Quantum Max Cut on a tree with 10 vertices

On 10 qubits, hᵢⱼ = (1 − SWAPᵢⱼ)/2 projects on a singlet. Bound the top eigenvalue λ of Σ hᵢⱼ over the 9 edges 1–2, 2–3, 3–4, 3–6, 3–10, 5–6, 6–7, 8–9, 9–10.

Bounds are rounded outwards (lower ones down, upper ones up). Percentages come from the printed bounds, and the share of λ that the matching achieves is rounded down.

Any state's score bounds λ from below. A maximum cut, {1,3,5,7,9} | {2,4,6,8,10}, takes every edge, and scores 9/2 as a product state. Singlets on the matching 1–2, 3–10, 6–7, 8–9 leave 1/4 on the other edges, and score 4 + 5/4 = 5.25.

From above, a star of d edges has Σh ≤ (d+1)/2, so the positive parts of 2⟨h⟩ − 1 form a fractional matching. Its dual, yᵢ + yⱼ ≥ 1 with y = 1 on {1,3,6,9} (0 elsewhere), gives λ ≤ (9 + 4)/2 = 6.5.

Squares of Hermitian operators are nonnegative, and expand by h² = h and {hᵢⱼ, hᵢₖ} = (hᵢⱼ + hᵢₖ − hⱼₖ)/2.
  (8 − 7h₁,₂ − 3h₂,₃)² = 64 − 52.5h₁,₂ − 28.5h₂,₃ − 10.5h₁,₃, weight 4
  (9 − 2(h₂,₃ + h₃,₆) − 5(h₃,₄ + h₃,₁₀))² = 81 − 20(h₂,₃ + h₃,₆) − 42.5(h₃,₄ + h₃,₁₀) − 5(h₂,₄ + h₂,₁₀ + h₄,₆ + h₆,₁₀) − 2h₂,₆ − 12.5h₄,₁₀, weight 5
  (5 − h₃,₆ − 3(h₅,₆ + h₆,₇))² = 25 − 6h₃,₆ − 15(h₅,₆ + h₆,₇) − 1.5(h₃,₅ + h₃,₇) − 4.5h₅,₇, weight 3
  (7 − 2h₃,₆ − 4(h₅,₆ + h₆,₇))² = 49 − 16h₃,₆ − 28(h₅,₆ + h₆,₇) − 4(h₃,₅ + h₃,₇) − 8h₅,₇, weight 6
  (3 − 2(h₈,₉ + h₉,₁₀))² = 9 − 6(h₈,₉ + h₉,₁₀) − 2h₈,₁₀, weight 35
The weighted sum is ≥ 0, with constant 4×64 + 5×81 + 3×25 + 6×49 + 35×9 = 1345. Dropping non-edges, each coefficient of −h should reach 213:
  1–2: 4×52.5 = 210, short by 3
  2–3: 4×28.5 + 5×20 = 214
  3–4: 5×42.5 = 212.5, short by 0.5
  3–6: 5×20 + 3×6 + 6×16 = 214
  3–10: 5×42.5 = 212.5, short by 0.5
  5–6, 6–7: 3×15 + 6×28 = 213
  8–9: 35×6 = 210, short by 3
  9–10: 35×6 = 210, short by 3
Since h ≤ 1, λ ≤ (1345 + 10)/213 < 6.3616.

Diagonalization certifies 6.18903 ≤ λ ≤ 6.18904. Measured from the lower end, the stars are 5.0% off and these squares 2.8%. At level k of a hierarchy, a semidefinite program finds the best sum of squares of degree-k polynomials in Paulis or swaps:
  Pauli level 1 (37 moments): λ ≤ 9.0001, 45% off
  swap level 1 (471 moments, 0.1 s): λ ≤ 6.2026, 0.22% off
  Pauli level 2 (471 moments, 0.3 s): λ ≤ 6.1938, 0.077% off
  swap level 1 plus products of two edges (718 moments, 0.5 s): λ ≤ 6.18904, <0.001% off

Uncertified ⟨h⟩ at swap level 1 (in brackets, the top eigenstate), for one edge of each symmetry class: 0.94 (0.94) on 1–2, 0.48 (0.47) on 2–3, 0.74 (0.75) on 3–4, 0.49 (0.49) on 3–6, 0.63 (0.62) on 3–10, 0.73 (0.73) on 5–6, 0.83 (0.84) on 8–9, 0.64 (0.62) on 9–10.

Total spin 5 scores 0. For each lower total spin S, the top eigenvalue, and its bound from swap level 1 with ⟨hS²⟩ = S(S+1)⟨h⟩ imposed:
  S = 4, irrep [9,1], dimension 10 − 1 = 9: 2.694; bound 2.694
  S = 3, irrep [8,2], dimension 45 − 10 = 35: 4.181; bound 4.286
  S = 2, irrep [7,3], dimension 120 − 45 = 75: 5.421; bound 5.593
  S = 1, irrep [6,4], dimension 210 − 120 = 90: 6.102; bound 6.133
  S = 0, irrep [5,5], dimension 252 − 210 = 42: 6.189; bound 6.202
Only S = 0 has a bound reaching λ.

By the printed squares alone, the matching achieves 5.25/6.3616 ≥ 82.5% of λ.